Ranking 4 shapes of H₈⁷⁺

Shape I: Sites 1–8 are fixed in the xy plane at (0,0), (0,1), (0,2), (1,1), (2,0), (2,1), (2,2) and (3,1), in units of 1.4.
Shape II: Sites 1–8 are fixed in the xy plane at (0,0), (1,0), (1,1), (2,1), (2,2), (3,0), (3,1) and (4,0), in units of 1.4.
Shape III: Sites 1–8 are fixed in the xy plane at (0,0), (0,1), (1,1), (1,2), (2,1), (2,2), (3,0) and (3,1), in units of 1.4.
Shape IV: Sites 1–8 are fixed in the xy plane at (0,0), (0,1), (1,1), (1,2), (2,0), (2,1), (3,1) and (3,2), in units of 1.4.
Each site holds a proton. An electron in ℝ³ has H = −½Δ − Σ Zᵢ/rᵢ in atomic units, Zᵢ being the 8 charges and rᵢ its distances to them. How do I, II, III and IV rank by the ground energy E, and by E + U with the nuclear repulsion U?

Bounds are rounded outwards (lower ones down, upper ones up). Differences and the percentage come from the printed bounds.

First, each one's point group, its repulsion, and the upper bound from an atomic orbital exp(−Zᵢrᵢ) on the best site:
I (C₂v): U = 7/1.4 + 6/√3.92 + 6/2.8 + 4/√9.8 + 2/√15.68 + 1/4.2 + 2/√19.6 is in [12.645993, 12.645994]. Site 4 feels the potential 2/1.4 + 4/1.98 + 1/2.8 ≈ 3.81, and gives E ≤ −3.97.
II (C₂v): U = 7/1.4 + 6/√3.92 + 2/2.8 + 6/√9.8 + 2/√15.68 + 2/4.2 + 2/√19.6 + 1/5.6 is in [12.272965, 12.272966]. Site 4 feels the potential 3/1.4 + 2/1.98 + 2/3.13 ≈ 3.79, and gives E ≤ −3.91.
III (C₂v): U = 8/1.4 + 6/√3.92 + 2/2.8 + 6/√9.8 + 2/√15.68 + 2/4.2 + 2/√19.6 is in [12.808679, 12.808680]. Site 3 feels the potential 3/1.4 + 2/1.98 + 1/2.8 + 1/3.13 ≈ 3.83, and gives E ≤ −3.95.
IV (C₂h): U = 7/1.4 + 6/√3.92 + 4/2.8 + 7/√9.8 + 1/4.2 + 2/√19.6 + 1/√25.48 is in [12.583053, 12.583054]. Site 3 is as in III.

By Lieb's monotonicity theorem, E can't fall if none of the 28 distances shrinks. No matching of equal nuclei does that for any two of I, II, III and IV.

Write E = −k²/2. Relative to −½Δ + k²/2, each k/rᵢ has the eigenvalue 1/n on the nth shell of Sturmians (hydrogen orbitals with exponent k) about its site. Raising these to 1/(N+1) past shell N can only strengthen the attraction, and dropping them only weaken it, so finite matrices enclose E (Birman–Schwinger). The table has these enclosures, and how many of the 6 pairs they order.
N | I | II | III | IV | by E | by E+U | time
2 | [−5.93, −2.52] | [−5.92, −2.45] | [−5.97, −2.61] | [−5.93, −2.51] | 0 | 0 | 0.2 s
4 | [−4.51, −3.82] | [−4.44, −3.65] | [−4.59, −3.84] | [−4.50, −3.80] | 0 | 0 | 0.1 s
6 | [−4.39, −4.27] | [−4.28, −4.10] | [−4.46, −4.32] | [−4.38, −4.27] | 1 | 4 | 0.3 s
8 | [−4.369, −4.339] | [−4.254, −4.214] | [−4.435, −4.404] | [−4.364, −4.335] | 5 | 6 | 0.7 s
11 | [−4.3628, −4.3530] | [−4.247, −4.235] | [−4.429, −4.418] | [−4.3583, −4.3485] | 5 | 6 | 4.4 s

N = 11 leaves open I/IV in E. The ground state is invariant under its point group, and the same shells give a floor ρ under the second invariant level. So an invariant Gaussian trial function with variance σ² has Temple's E ≥ ⟨H⟩ − σ²/(ρ − ⟨H⟩).
I: 404 functions (69 s) give E ≤ ⟨H⟩ ≤ −4.359354 and σ² ≤ 6.92×10⁻⁵; with ρ = −3.85, E(I) ≥ −4.359354 − 6.92×10⁻⁵/0.509354 ≥ −4.35949.
IV: 328 functions (46 s) give E ≤ ⟨H⟩ ≤ −4.3548145 and σ² ≤ 7.70×10⁻⁵; with ρ = −3.22, E(IV) ≥ −4.3548145 − 7.70×10⁻⁵/1.1348145 ≥ −4.354883.

With the best bounds above, the differences in E are I − III in [0.058, 0.070], IV − I in [0.00447, 0.00468] and II − IV in [0.107, 0.120]. So III < I < IV < II. The widest enclosure is 7.0% of the least difference between III and II, 0.171. The single orbitals wrongly put I below III. The differences in E + U are IV − II in [0.190, 0.203], I − IV in [0.05826, 0.05847] and III − I in [0.093, 0.105]. So II < IV < I < III.